Diffusion coefficient of a lattice gas whose particles have two internal states

Each site of an infinite chain is empty (0) or holds one particle, in state X or Y. Strings of adjacent sites change at these rates:
X0 ⇌ 0X: 1 both ways
Y0 ⇌ 0Y: 1 both ways
X0 ⇌ 0Y: 1/2 forward, 1/6 back
0X ⇌ Y0: 1/2 forward, 1/6 back
In equilibrium the sites are independent, and 0, X, Y have probabilities 1/3, 1/6, 1/2. Particles are conserved, so there is no gap: if nothing else is conserved, hydrodynamics predicts that a wave of small wave number k relaxes at the rate Dk². Bound the Green–Kubo coefficient D.

Bounds are rounded outwards (lower ones down, upper ones up). Percentages come from the printed bounds, and the one after “at least” is rounded down.

The density is 2/3, and the particle number's variance per site is χ = 2/9. By the Varadhan–Spohn formula, Dχ is the infimum of ΣPc(d + δG)². The sum is over the forward moves, of probability P, rate c and particle displacement d, and δG is the change in any weighted count G of local patterns. G = 0 gives Dχ ≤ (1/18) + (1/6) + (1/18)(1/2) + (1/18)(1/2) = 5/18, so D ≤ 5/4.

Upper bounds. Let N count a pattern, with * for any site. Scaling one count optimally removes b²/A, where b = ΣPc·d·δG and A = ΣPc·δG². For G = N(XY) − N(YX), the flux Pc splits by (d, δG) as (−1, −1): 5/432, (−1, 0): 1/72, (−1, 1): 1/432, (1, −2): 1/216, (1, −1): 7/144, (1, 0): 31/216, (1, 1): 17/432, (1, 2): 1/72. The distinct gains from a pattern of up to 3 sites that contains no 0, alone or less its mirror image:
G | b | A | D ≤
N(XY) | 1/108 | 5/72 | 1.245
N(XXY) | 1/648 | 95/7776 | 1.250
N(XYY) | 1/216 | 31/864 | 1.248
N(XY) − N(YX) | 1/54 | 19/108 | 1.242
N(XXY) − N(YXX) | 1/324 | 11/432 | 1.249
N(XYY) − N(YYX) | 1/108 | 35/432 | 1.246
Together, N(XY) − N(YX) and N(X*Y) − N(Y*X) have A = [[57,−27], [−27,62]]/324 and b = (1/54, 0). The weights −A⁻¹b = (−124/935, −54/935) remove b·A⁻¹b, and give D ≤ 1.239.

Lower bounds. Take other reversible rates a, of either sign, on the same moves, such that forward minus backward rates in a window equal h(window less its last site) − h(window less its first). Then ΣPa·δG = 0 for every G, and Cauchy–Schwarz gives Dχ ≥ (ΣPad)²/Σ(Pa²/c).
With each rule padded to 2 sites, take a = 5 for X0→0X, 7 for Y0→0Y, 3 for X0→0Y, −3 for 0X→Y0. Then h = 8[X] + 8[Y], where brackets test a pattern. So Dχ ≥ (16/9)²/(104/9), and D ≥ 16/13.

Optimizing over all patterns, or all such rates, within a window:
sites | independent choices of a | D ≥ | D ≤ | seconds
2 | 2 | 1.2307 | 1.2413 | <0.01
3 | 4 | 1.2307 | 1.2390 | 0.01
4 | 13 | 1.2344 | 1.2382 | 0.08
5 | 35 | 1.2345 | 1.2379 | 1
6 | 110 | 1.2359 | – | 0.8

So 1.2359 ≤ D ≤ 1.2379, a width of 0.16% of the upper bound. The uncorrelated estimate G = 0 is too high by at least 0.97%. With the same rates at other densities (a on 5 sites, G on 4):
density | bound from G = 0 | D ≥ | D ≤
2/11 | 1.250 | 1.244 | 1.247
2/5 | 1.250 | 1.238 | 1.243
6/7 | 1.250 | 1.232 | 1.236
18/19 | 1.250 | 1.231 | 1.235